Weighted cluster bounds for the Hubbard model with correlated hopping on a chain with four-rings and four sites per cell at n = 1/2

Spin-½ electrons move on an infinite one-dimensional lattice with sites A, B, C and D in each cell. Each cell's bonds, with the far end's cell offset in brackets, are of four types:
  α: A–B, C–D
  β: A–C
  γ: B–D
  δ: D–B(1)
Coordination numbers are 2 for A and C, and 3 for B and D.

  H = Σ_bonds [−t T_ij + κ(X_ij + X_ji)] + Σ_sites U d_i,

with T_ij = Σ_σ (c†_iσ c_jσ + h.c.), n_i = n_i↑ + n_i↓, d_i = n_i↑ n_i↓ and X_ij = Σ_σ (c†_iσ c_jσ + h.c.) n_i,−σ. Here t = 1, κ = −0.5 and U = 5. There are n = 1/2 electrons per site, or 2 per cell, and e is the ground-state energy per site. How well do clusters of 2 to 8 sites bound e from below?

Bounds are rounded outwards (lower ones down, upper ones up), and levels are rounded down unless marked “about”. Unless stated otherwise, gaps and percentages come from the printed numbers.

Single bonds. Sharing each site's terms equally among its bonds writes H − μ Σ n_i, with μ = −2.6, as a sum of two-site operators h.
  α, 2 per cell (1 = A, 2 = B): h = −T_12 − 0.5(X_12 + X_21) + 2.5 d_1 + (5/3) d_2 + 1.3 n_1 + (13/15) n_2. With N = 0 to 4 electrons the lowest levels are 0, 0.0601, −0.0252, 3.2354 and 8.5.
  β, 1 per cell (1 = A, 2 = C): h = −T_12 − 0.5(X_12 + X_21) + 2.5(d_1 + d_2) + 1.3(n_1 + n_2). The levels are 0, 0.3, 0.6, 4.4 and 10.2.
  γ, 1 per cell (1 = B, 2 = D): h = −T_12 − 0.5(X_12 + X_21) + (5/3)(d_1 + d_2) + (13/15)(n_1 + n_2). The levels are 0, −2/15, 77/30 − (1/6)√349 ≥ −0.5470, 34/15 and 6.8.
  δ, 1 per cell (1 = D, 2 = B): the same h as γ.
A cell has ⟨Σ n_i⟩ = 2, so e ≥ [2 × (−0.0252) + 0 − 0.547 − 0.547 − 2.6 × 2]/4 = −1.5861.

Upper bounds come from trial states. Uncorrelated sites, filled at random so as to minimize just the on-site terms, have energy 0. A Hartree–Fock state with no appreciable local spins and about equal densities on equivalent sites gives e ≤ −1.0352. Matrix-product states of bond dimension 16 and 40 give e ≤ −1.0882 and −1.0905. A gap is the distance from a lower bound to −1.0905, relative to the energy 1.0905 gained over the uncorrelated sites.

Anderson's clusters. Averaging a ground state over the lattice's symmetries keeps its energy and gives equivalent terms equal means. The equivalent sites are A ~ C and B ~ D. So if a cluster operator h has the same total coefficient, for each type of term, as one cell of H − μ Σ n_i, then 4e − 2μ = ⟨h⟩, which is at least the lowest level λ of h over all sectors of particle number and Sᶻ. Each bound has its own best μ, and a cluster's means refer to a mixture of the lowest states of h with the right density. Several clusters (I, II, …) may share h, and then their λ add. In equal sharing, each of them counts once for every symmetric copy that it has per cell. The table gives the lower bound on e when each total is shared equally, and when the shares are optimized. Sites are named by position, so B1 is site B of cell 1.
row | sites | shape | bonds | largest sector | equal weights | optimized | gap | seconds
(a) | A0 B0 C0; B0 D0 B1; A0 B0 D0 | path; path; path | 1α 1β; 1γ 1δ; 1α 1γ | 9 | −1.5653 | −1.3719 | 26% | 0.2
(b) | B0 C0 D0 B1; A0 B0 C0 D0 | star; 4-ring | 1α 1γ 1δ; 2α 1β 1γ | 36 | −1.5131 | −1.2967 | 19% | 0.4
(c) | A0 B0 C0 D0 B1 | 4-ring, one dangling site | 2α 1β 1γ 1δ | 100 | −1.2073 | −1.1566 | 6.1% | 0.2
(d) | A0 B0 C0 D0 A1 B1 | 4-ring, two dangling sites | 3α 1β 1γ 1δ | 400 | −1.2020 | −1.1466 | 5.1% | 0.5
(e) | D0 A1 B1 C1 D1 B2 | 4-ring, two dangling sites | 2α 1β 1γ 2δ | 400 | −1.1998 | −1.1194 | 2.7% | 0.4
(f) | A0 B0 C0 D0 A1 B1 C1 | 4-ring, three dangling sites | 3α 2β 1γ 1δ | 1225 | −1.1954 | −1.1466 | 5.1% | 2
(g) | A0 B0 C0 D0 A1 B1 D1 | 4-ring, three dangling sites | 3α 1β 2γ 1δ | 1225 | −1.2793 | −1.1332 | 3.9% | 2
(h) | A0 B0 C0 D0 A1 B1 C1 D1 | two 4-rings | 4α 2β 2γ 1δ | 4900 | −1.1951 | −1.1314 | 3.8% | 7
With equal weights (g) loses to some smaller cluster. Optimized, (c) with 5 sites beats every equal-weight row.

Number the sites as listed, from 1. Row (c) has bonds α 12 34, β 13, γ 24, δ 45. Its optimized weights, at μ = −0.78, round to
  h = −0.52 T_12 − 1.48 T_34 − T_13 − T_24 − T_45 + 0.33 X_12 − 1.33 X_34 − 0.34 X_21 − 0.66 X_43 + 0.19 X_13 − 1.19 X_31 − 0.17 X_24 − 0.83 X_42 − 1.21 X_45 + 0.21 X_54 − 0.15 d_1 + 10.15 d_3 + 2.39 d_2 + 7.89 d_4 − 0.28 d_5 + 0.39 n_1 + 1.17 n_3 − 0.27 n_2 + 1.52 n_4 + 0.31 n_5.
With 0, 1, 2, … electrons the lowest levels are about 0.00, −1.48, −3.066, −3.066, −3.067, −2.80, −1.83, −0.33, 2.20, 11.86, 26.24. The proved minimum gives e ≥ [−3.0672 − 0.78 × 2]/4 = −1.1568. A separate certificate, not shown, has less rounded coefficients, and its own minimum over all particle numbers gives −1.1566.

Row (e) has bonds α 23 45, β 24, γ 35, δ 13 56. In its certificate, at μ = −0.91, h is the sum over rows of the coefficient times the average of the operators.
operators | equal share | mean at equal shares (uncertified) | optimized coefficient, rounded
d_i on B and D, total 10:
  d_1, d_6 | 1/2 | 0.01 | 0.17
  d_3, d_5 | 1/2 | 0.11 | 9.83
X_ij on δ bonds, total −1:
  X_13, X_65 | 1/2 | 0.07 | −0.06
  X_31, X_56 | 1/2 | 0.24 | −0.94
n_i on B and D, total 1.82:
  n_1, n_6 | 1/2 | 0.41 | 0.41
  n_3, n_5 | 1/2 | 0.75 | 1.41
The terms that leave no choice add −2(T_23 + T_45)/2 − T_24 − T_35 − (T_13 + T_56)/2 + 10(d_2 + d_4)/2 − (X_23 + X_45)/2 − (X_32 + X_54)/2 − (X_24 + X_42)/2 − (X_35 + X_53)/2 + 1.82(n_2 + n_4)/2.
The levels are about 0.00, −1.29, −2.651, −2.658, −2.655, −2.47, −2.22, −0.82, 0.41, 4.73, 9.14, 17.46, 27.28. The proved minimum gives e ≥ [−2.6579 − 0.91 × 2]/4 ≥ −1.1195. A separate certificate with less rounded coefficients gives −1.1194. Equal weights let ⟨n_3⟩ exceed ⟨n_1⟩ by 0.34, and the optimum brings both to about 0.60.

Reweighting (e) gains 0.0804, or 74% of its gap at equal weights. By the unrounded bounds of separate runs, reweighting only d_i gives 86% of that gain, only n_i gives 45% and only X_ij gives 42%. Reweighting all but d_i gives 60%, all but n_i gives 88% and all but X_ij gives 98%.

The gap 0.0289 of (e) splits among the terms of H by the difference of their uncertified means:
term | coefficient per site | mean in the bound | in the best trial state | part of the gap
T_ij on α bonds | −0.5 | 0.9434 | 0.9037 | 0.020
T_ij on β bonds | −0.25 | 0.7216 | 0.8499 | −0.032
T_ij on γ bonds | −0.25 | 0.9061 | 0.9388 | −0.008
T_ij on δ bonds | −0.25 | 0.7644 | 0.5930 | 0.043
d_i on A and C | 2.5 | 0.0217 | 0.0257 | 0.010
d_i on B and D | 2.5 | 0.0525 | 0.0463 | −0.016
X_ij on α bonds with i on A and C | −0.25 | 0.1559 | 0.1624 | −0.002
X_ij on α bonds with i on B and D | −0.25 | 0.2444 | 0.2136 | 0.008
X_ij on β bonds | −0.25 | 0.1147 | 0.1496 | −0.009
X_ij on γ bonds | −0.25 | 0.2339 | 0.2234 | 0.003
X_ij on δ bonds | −0.25 | 0.1913 | 0.1444 | 0.012

Result: −1.1194 ≤ e ≤ −1.0905, a gap of 2.7%. The lower bound comes from the separate certificate for row (e). The best mean-field energy found, −1.0352, is too high by 0.0553 to 0.0842.